Counting the levels of a sum of two powers

In the continuum in three dimensions, H = −∇² + V(r) (ħ = 1, mass ½), with V(r) = r^(3/2) + 0.2r. For E = 15, 12 and 8, limit the number N(ℓ) of levels below E with angular momentum ℓ, and the total Σ(2ℓ + 1)N(ℓ).

Limits and their constants are rounded outwards to the digits shown (lower ones down, upper ones up), before being turned into whole counts. The tables' limits and the percentages come from the printed numbers.

In t = ln r, N(ℓ) counts the levels of −d²/dt² − q below −λ², where λ = ℓ + ½ and q = r²(E − V). At E = 15, q = 15r² − 0.2r³ − r^(7/2), which peaks at r ≈ 4.0 and vanishes at 5.77. As q ≤ 99.23 ≤ 10.5², only ℓ ≤ 9 can count (Hardy). Each nodal interval needs its own share of ∫q₊^p dt, where q₊ = max(q, 0) (Bargmann for p = 1, otherwise Glaser–Martin–Grosse–Thirring):
∫q₊ dt ≈ 105.05, times 1/2, gives N ≤ 52.53/λ
∫q₊² dt ≈ 6996.4, times 3/16, gives N ≤ 1312/λ³
∫q₊⁴ dt ≈ 4.7413×10⁷, times 945/8192, gives N ≤ 5470000/λ⁷
∫√q₊ dt ≈ 16.390, times 2/π, gives N ≤ 10.44, as V is monotonic (Calogero–Cohn)
Solvable wells in t, with y ∝ r^b, give both limits. Morse's c + A(2y − y²) has ⌈(√A − √(λ² − c))/|b| − ½⌉ levels. A negative count means none. Interval arithmetic proves:
(a) Aimed at ℓ = 0, y = (r/4)² allows q ≥ −0.03 + 99(2y − y²), so N ≥ ⌈4.474 − √(λ² + 0.03)/2⌉.
(b) Aimed at ℓ = 0, y = (r/4)^(3/2) allows q ≤ 100(2y − y²), so N ≤ ⌈37/6 − 2λ/3⌉.
The table has the three integral limits that depend on λ, which are to be rounded down, and the lettered ones, which are to be rounded up. Then come the range that all the limits prove, Calogero and Cohn's included, and the true N from a validated node count.
ℓ | p=1 | p=2 | p=4 | (a) | (b) | proved | N
0 | 105.1 | 10500 | 701000000 | 4.20 | 5.84 | 5–6 | 5
1 | 35.1 | 389 | 321000 | 3.71 | 5.17 | 4–6 | 4
2 | 21.1 | 83.97 | 8970 | 3.22 | 4.50 | 4–5 | 4
3 | 15.1 | 30.7 | 851 | 2.72 | 3.84 | 3–4 | 3
4 | 11.7 | 14.4 | 147 | 2.22 | 3.17 | 3–4 | 3
5 | 9.56 | 7.89 | 35.93 | 1.72 | 2.50 | 2–3 | 2
6 | 8.09 | 4.78 | 11.2 | 1.22 | 1.84 | 2 | 2
7 | 7.01 | 3.11 | 4.10 | 0.72 | 1.17 | 1–2 | 1
8 | 6.18 | 2.14 | 1.71 | 0.22 | 0.50 | 1 | 1
9 | 5.53 | 1.54 | 0.79 | −0.28 | −0.16 | 0 | 0
The total, 165, is bracketed by 5 + 12 + 20 + 21 + 27 + 22 + 26 + 15 + 17 = 165 and 6 + 18 + 25 + 28 + 36 + 33 + 26 + 30 + 17 = 219. For ℓ ≤ 9, Bargmann alone allows 1024, and all the integrals 441. Numerically, as λ rises from ½, N drops at λ ≈ 1.42, 3.36, 5.27, 7.15 and 9.03. These have Σλ ≈ 26.23 and Σλ³ ≈ 1289, which are 50% and 98% of their Lieb–Thirring limits, 52.53 and 1312.

At E = 12, q = 12r² − 0.2r³ − r^(7/2), which peaks at r ≈ 3.4 and vanishes at 4.95. As q ≤ 58.39 ≤ 8.5², only ℓ ≤ 7 can count. The integrals are about 61.830, 2423.0, 5685100 and 12.576, so N ≤ 30.92/λ, 454.4/λ³, 655900/λ⁷ and 8.01.
(a) Aimed at ℓ = 0, y = (r/3.4)² allows q ≥ 58(2y − y²), so N ≥ ⌈3.307 − λ/2⌉.
(b) Aimed at ℓ = 0, y = (r/3.4)^(3/2) allows q ≤ 59(2y − y²), so N ≤ ⌈4.621 − 2λ/3⌉.
ℓ | p=1 | p=2 | p=4 | (a) | (b) | proved | N
0 | 61.9 | 3640 | 84000000 | 3.05 | 4.29 | 4–5 | 4
1 | 20.7 | 135 | 38400 | 2.55 | 3.63 | 3–4 | 3
2 | 12.4 | 29.1 | 1080 | 2.05 | 2.96 | 3 | 3
3 | 8.84 | 10.6 | 102 | 1.55 | 2.29 | 2–3 | 2
4 | 6.88 | 4.99 | 17.6 | 1.05 | 1.63 | 2 | 2
5 | 5.63 | 2.74 | 4.31 | 0.55 | 0.96 | 1 | 1
6 | 4.76 | 1.66 | 1.34 | 0.05 | 0.29 | 1 | 1
7 | 4.13 | 1.08 | 0.50 | −0.45 | −0.37 | 0 | 0
The total, 84, is bracketed by 4 + 9 + 15 + 14 + 18 + 11 + 13 = 84 and 5 + 12 + 15 + 21 + 18 + 11 + 13 = 95.

At E = 8, q = 8r² − 0.2r³ − r^(7/2), which peaks at r ≈ 2.6 and vanishes at 3.75. As q ≤ 22.24 ≤ 5.5², only ℓ ≤ 4 can count. The integrals are about 23.557, 351.54, 119590 and 7.7642, so N ≤ 11.78/λ, 65.92/λ³, 13800/λ⁷ and 4.95.
(a) Aimed at ℓ = 0, y = (r/2.6)² allows q ≥ 22(2y − y²), so N ≥ ⌈1.845 − λ/2⌉.
(b) Aimed at ℓ = 0, y = (r/2.6)^(3/2) allows q ≤ 23(2y − y²), so N ≤ ⌈2.698 − 2λ/3⌉.
ℓ | p=1 | p=2 | p=4 | (a) | (b) | proved | N
0 | 23.6 | 528 | 1770000 | 1.59 | 2.37 | 2–3 | 2
1 | 7.86 | 19.6 | 808 | 1.09 | 1.70 | 2 | 2
2 | 4.72 | 4.22 | 22.7 | 0.59 | 1.04 | 1–2 | 1
3 | 3.37 | 1.54 | 2.15 | 0.09 | 0.37 | 1 | 1
4 | 2.62 | 0.73 | 0.37 | −0.41 | −0.30 | 0 | 0
The total, 20, is bracketed by 2 + 6 + 5 + 7 = 20 and 3 + 6 + 10 + 7 = 26.